Interstitial ordering on the simple cubic lattice, with V₁, V₂, V₃ and V₄

The infinite simple cubic lattice consists of the integer points (x, y, z), with metric R² = x² + y² + z². Each site has an occupation n = 0 or 1, and H = Σ V nᵢnⱼ, counting each pair once, with couplings labelled by symmetry class. The particles model guest atoms in the tetrahedral holes of an fcc metal, ignoring any lower symmetry of the host.

class | R² | example | pairs per site
1 | 1 | (0,0,0) to (1,0,0) | 3
2 | 2 | (0,0,0) to (1,1,0) | 6
3 | 3 | (0,0,0) to (1,1,1) | 4
4 | 4 | (0,0,0) to (2,0,0) | 3

Bound the least energy per site E₀ at each filling θ from 0 to 1/2, for (V₁, V₂, V₃, V₄) = (5, 3, 2, −2), (12, 2, 1, 1), (10, 1, 3, 4) and (6, 2, 1, 1).

With spatial averages θ = ⟨n⟩ and P = ⟨nᵢnⱼ⟩, the energy per site is E = 3V₁P₁ + 6V₂P₂ + 4V₃P₃ + 3V₄P₄. An inequality that holds in every state of a small cluster can be averaged over all the cluster's symmetry images. That makes it a linear constraint on these moments in any configuration, periodic or not. Below, a, b, c, … are the values on a cluster's sites, in order, and brackets give the classes of their pairs. Coexisting domains of two structures attain the chord between their points (θ, E). Kanamori's method proves a chord to be E₀ by writing E minus the chord as a sum of nonnegative terms.

For (5, 3, 2, −2), E = 15P₁ + 18P₂ + 8P₃ − 6P₄. A search of periodic cells suggests these structures, with moments (θ, P₁, P₂, P₃, P₄):
I: the empty lattice; (0, 0, 0, 0, 0); E = 0
II: particles only at (0,0,0), with periods (2,0,0), (0,2,0), (0,0,2) (8-site cell); (1/8, 0, 0, 0, 1/8); E = −3/4
III: particles only at (0,0,0), with periods (1,0,0), (0,2,0), (0,0,2) (4-site cell); (1/4, 1/12, 0, 0, 1/4); E = −1/4
IV: particles only at (0,0,0), (1,0,0), (0,0,1), with periods (2,0,0), (0,2,0), (0,0,2) (8-site cell); (3/8, 1/6, 1/12, 0, 3/8); E = 7/4
V: particles only where z ≡ 0 mod 2 (2-site cell); (1/2, 1/3, 1/6, 0, 1/2); E = 5

On the pair a (0,0,0), b (2,0,0) [in class 4], L₁ = ⟨b(1−a)⟩ = θ − P₄ ≥ 0.
Chord I–II is exact, as E + 6θ = 6L₁ + 15P₁ + 18P₂ + 8P₃ ≥ 0.
On the cube a (0,0,0), b (1,0,0), c (0,1,0), d (1,1,0), e (0,0,1), f (1,0,1), g (0,1,1), k (1,1,1) [ab, ac, ae, bd, bf, cd, cg, dk, ef, eg, fk, gk in class 1; ad, af, ag, bc, be, bk, ce, ck, df, dg, ek, fg in 2; ak, bg, cf, de in 3], the integer N = a+b+c+d+e+f+g+k has ⟨N⟩ = 8θ and ⟨N²⟩ = 8θ + 24P₁ + 24P₂ + 8P₃, so (N−1)(N−2) ≥ 0 gives L₂ = 1 − 8θ + 12P₁ + 12P₂ + 4P₃ ≥ 0.
Chord II–III is exact, as E − (4θ − 5/4) = 6L₁ + (5/4)L₂ + 3P₂ + 3P₃ ≥ 0.
On the regular tetrahedron a (0,0,0), b (1,1,0), c (1,0,1), d (0,1,1) [all pairs in class 2], N = a+b+c+d has ⟨N⟩ = 4θ and ⟨N²⟩ = 4θ + 12P₂, so (N−1)(N−2) ≥ 0 gives L₃ = 1 − 4θ + 6P₂ ≥ 0.
On the sites of L₂, N = a+b+c+d+e+f+g+k has ⟨N⟩ = 8θ and ⟨N²⟩ = 8θ + 24P₁ + 24P₂ + 8P₃, so (N−2)(N−3) ≥ 0 gives L₄ = 3 − 16θ + 12P₁ + 12P₂ + 4P₃ ≥ 0.
Chord III–IV is exact, as E − (16θ − 17/4) = 6L₁ + (1/2)L₃ + (5/4)L₄ + 3P₃ ≥ 0.
On the octahedron a (0,0,0), b (0,1,0), c (1,1,0), d (0,0,1), e (1,0,1), f (1,1,1) [ab, ad, bc, cf, de, ef in 1; ac, ae, bd, bf, ce, df in 2; af, be, cd in 3], N = a+b+c+d+e+f has ⟨N⟩ = 6θ and ⟨N²⟩ = 6θ + 12P₁ + 12P₂ + 6P₃, so (N−2)(N−3) ≥ 0 gives L₅ = 1 − 4θ + 2P₁ + 2P₂ + P₃ ≥ 0.
Chord IV–V is exact, as E − (26θ − 8) = 6L₁ + (1/2)L₃ + (15/2)L₅ + (1/2)P₃ ≥ 0.

So at chemical potential μ the ground state has θ = 1/8 for −6 < μ < 4, θ = 1/4 for 4 < μ < 16 and θ = 3/8 for 16 < μ < 26. A linear program at fixed θ also bounds E₀, starting from the range that the one-site moment leaves each term alone (Fréchet's inequalities). The table gives its bound at the θ of II, III, IV and V as larger clusters are admitted, and the worst gap there, relative to the 15/4 by which V beats a random arrangement with the same θ, which has E = 35/4.

θ | 1/8 | 1/4 | 3/8 | 1/2 | gap
each term alone (Fréchet) | −3/4 | −3/2 | −9/4 | −3 | 213%
plus L on ≤ 4 sites | −3/4 | −3/2 | −3/4 | 0 | 133%
plus L on ≤ 6 sites | −3/4 | −3/2 | 7/4 | 5 | 33%
plus L on ≤ 8 sites | −3/4 | −1/4 | 7/4 | 5 | 0

For (12, 2, 1, 1), E = 36P₁ + 12P₂ + 4P₃ + 3P₄. The candidates are:
I: θ = 0, E = 0
VI: particles only where 4x − y − 2z ≡ 0 mod 9 (9-site cell); (1/9, 0, 0, 0, 0); E = 0
VII: particles only where 3x + y + 2z ≡ 0 mod 7 (7-site cell); (1/7, 0, 0, 1/28, 0); E = 1/7
VIII: particles only at (0,0,0), (2,1,0), (1,2,0), (1,0,1), (3,1,1), (0,2,1), (1,1,2), (0,1,3), with periods (2,2,2), (2,−2,2), (−2,2,2) (32-site cell); (1/4, 0, 1/16, 1/16, 0); E = 1
IX: particles only where x + y − z ≡ 0 mod 3 (3-site cell); (1/3, 0, 1/6, 1/12, 0); E = 7/3
X: particles only where x + y + z ≡ 0 mod 2 (2-site cell); (1/2, 0, 1/2, 0, 1/2); E = 15/2

Chord I–VI is exact, as E = 36P₁ + 12P₂ + 4P₃ + 3P₄ ≥ 0.
On a (0,0,−1), b (1,0,−1), c (0,−1,0), d (1,−1,0), e (0,0,0), f (1,0,0), g (2,0,0), k (0,1,0), l (1,1,0), m (0,0,1), o (1,0,1), add these lines, whose means follow the arrows:
  g − (a + b + c + d + e + f + k + l + m + o) → −9θ
  ab + ae + bf + cd + ce + df + ef + ek + em + fl + fo + kl + mo → 13P₁
  2(ac + ak + cm + km) + af + bd + be + bl + cf + de + do + el + eo + fk + fm + lo → 20P₂
  ad + al + bc + bk + co + dm + ko + lm → 8P₃
  2(am + ck) + bo + dl → 6P₄
  ao + bm + cl + dk − (ag + cg + gk + gm) → 0, in a further class 5, with R² = 5
Over 2¹¹ states the least sum is −1, so L₆ = 1 − 9θ + 13P₁ + 20P₂ + 8P₃ + 6P₄ ≥ 0.
Chord VI–VII is exact, as E − ((9/2)θ − 1/2) = (1/2)L₆ + (59/2)P₁ + 2P₂ ≥ 0.
Chord VII–VIII is exact, as E − (8θ − 1) = L₂ + 24P₁ + 3P₄ ≥ 0.
Chord VIII–IX is exact, as E − (16θ − 3) = L₄ + 24P₁ + 3P₄ ≥ 0.
On (0,0,0), (2,0,0), (1,1,0) [ac, bc in 2; ab in 4], (a+b−c)(a+b−c−1) ≥ 0 gives L₇ = θ − 2P₂ + P₄ ≥ 0.
On the tetrahedron a (−1,0,0), b (1,0,0), c (0,−1,1), d (0,1,1) [ac, ad, bc, bd in 3; ab, cd in 4], N = a+b+c+d has ⟨N⟩ = 4θ and ⟨N²⟩ = 4θ + 8P₃ + 4P₄, so (N−1)(N−2) ≥ 0 gives L₈ = 1 − 4θ + 4P₃ + 2P₄ ≥ 0.
On the square a (0,0,0), b (1,0,0), c (0,1,0), d (1,1,0) [ab, ac, bd, cd in 1; ad, bc in 2], N = a+b+c+d has ⟨N⟩ = 4θ and ⟨N²⟩ = 4θ + 8P₁ + 4P₂, so (N−1)(N−2) ≥ 0 gives L₉ = 1 − 4θ + 4P₁ + 2P₂ ≥ 0.
Chord IX–X is exact, as E − (31θ − 8) = L₇ + L₈ + 7L₉ + 8P₁ ≥ 0.
So θ = 1/9 for 0 < μ < 9/2, θ = 1/7 for 9/2 < μ < 8, θ = 1/4 for 8 < μ < 16 and θ = 1/3 for 16 < μ < 31. At θ = 1/2 the linear program's bound, with Fréchet's inequalities always kept, drops from 15/2 to 7 without L₇ and 5 without L₉. No other single L matters there.

For (10, 1, 3, 4), E = 30P₁ + 6P₂ + 12P₃ + 12P₄. The candidates are:
I: θ = 0, E = 0
VI: θ = 1/9, E = 0
XI: particles only where 2x + 2y − z ≡ 0 mod 6 (6-site cell); (1/6, 0, 1/36, 0, 0); E = 1/6
XII: particles only where x + y − z ≡ 0 mod 4 (4-site cell); (1/4, 0, 1/8, 0, 0); E = 3/4
IX: θ = 1/3, E = 2
X: θ = 1/2, E = 9

Chord I–VI is exact, as E = 30P₁ + 6P₂ + 12P₃ + 12P₄ ≥ 0.
Chord VI–XI is not proved: E − (3θ − 9/26) = (3/26)L₂ + (3/13)L₆ + (333/13)P₁ + (126/13)P₃ + (138/13)P₄ ≥ 0 falls 1/78 short, at moments (2/13, 0, 1/52, 0, 0) for which no structure was found.
On a (1,0,−1), b (0,−1,0), c (0,0,0), d (1,0,0), e (0,1,0), f (1,0,1) [ad, bc, cd, ce, df in 1; ac, bd, cf, de in 2; ab, ae, bf, ef in 3; af, be in 4], N = a+b+c+d+e+f has ⟨N⟩ = 6θ and ⟨N²⟩ = 6θ + 10P₁ + 8P₂ + 8P₃ + 4P₄, so (N−1)(N−2) ≥ 0 gives L₁₀ = 1 − 6θ + 5P₁ + 4P₂ + 4P₃ + 2P₄ ≥ 0.
Chord XI–XII is not proved: E − (7θ − 11/10) = (1/5)L₂ + (9/10)L₁₀ + (231/10)P₁ + (38/5)P₃ + (51/5)P₄ ≥ 0 falls 1/10 short, at moments (1/5, 0, 1/20, 0, 0) for which no structure was found.
Chord XII–IX is exact, as E − (15θ − 3) = (3/2)L₈ + (3/2)L₁₀ + (45/2)P₁ + 6P₄ ≥ 0.
On (0,0,0), (1,0,0), (2,0,0) [ab, bc in 1; ac in 4], (a+b+c−1)(a+b+c−2) ≥ 0 gives L₁₁ = 1 − 3θ + 2P₁ + P₄ ≥ 0.
Chord IX–X is exact, as E − (42θ − 12) = 3L₈ + 3L₉ + 6L₁₁ + 6P₁ ≥ 0.
So θ = 1/3 for 15 < μ < 42. This leaves out the structures next to an unproved chord. At θ = 1/2 the linear program's bound drops from 9 to 33/4 without L₁₁. No other single L matters there.

For (6, 2, 1, 1), E = 18P₁ + 12P₂ + 4P₃ + 3P₄. The candidates are:
I: θ = 0, E = 0
VI: θ = 1/9, E = 0
VII: θ = 1/7, E = 1/7
VIII: θ = 1/4, E = 1
IX: θ = 1/3, E = 7/3
XIII: particles only at (1,0,−1), (1,1,−1), (0,2,−1), (−1,0,0), (0,0,0), (2,0,0), (0,1,0), (1,2,0), (1,0,1), (0,1,1), (2,1,1), (−1,2,1), (2,2,1), (0,0,2), (2,0,2), (−1,1,2), (1,1,2), (0,2,2), (0,1,3), with periods (0,3,0), (4,0,1), (1,0,4) (45-site cell); (19/45, 8/135, 13/54, 2/15, 4/27); E = 74/15
X: θ = 1/2, E = 15/2

Chord I–VI is exact, as E = 18P₁ + 12P₂ + 4P₃ + 3P₄ ≥ 0.
Chord VI–VII is exact, as E − ((9/2)θ − 1/2) = (1/2)L₆ + (23/2)P₁ + 2P₂ ≥ 0.
Chord VII–VIII is exact, as E − (8θ − 1) = L₂ + 6P₁ + 3P₄ ≥ 0.
Chord VIII–IX is exact, as E − (16θ − 3) = L₄ + 6P₁ + 3P₄ ≥ 0.
On the sites of L₂, N = a+b+c+d+e+f+g+k has ⟨N⟩ = 8θ and ⟨N²⟩ = 8θ + 24P₁ + 24P₂ + 8P₃, so (N−3)(N−4) ≥ 0 gives L₁₂ = 3 − 12θ + 6P₁ + 6P₂ + 2P₃ ≥ 0.
On a cluster of 19 sites, optimized weights (not listed), checked on all 2¹⁹ states, give L₁₃ = 6 − 25θ + 16P₁ + 12P₂ + 4P₃ + 2P₄ ≥ 0.
Chord IX–XIII is not proved: E − ((117/4)θ − 15/2) = (3/2)L₁₁ + (1/2)L₁₂ + (3/4)L₁₃ ≥ 0 falls 1/12 short.
Chord XIII–X is exact, as E − (33θ − 9) = 3L₁₁ + 2L₁₂ ≥ 0.
So θ = 1/9 for 0 < μ < 9/2, θ = 1/7 for 9/2 < μ < 8 and θ = 1/4 for 8 < μ < 16. This leaves out the structures next to an unproved chord.

The searches whose results were kept took 3 s.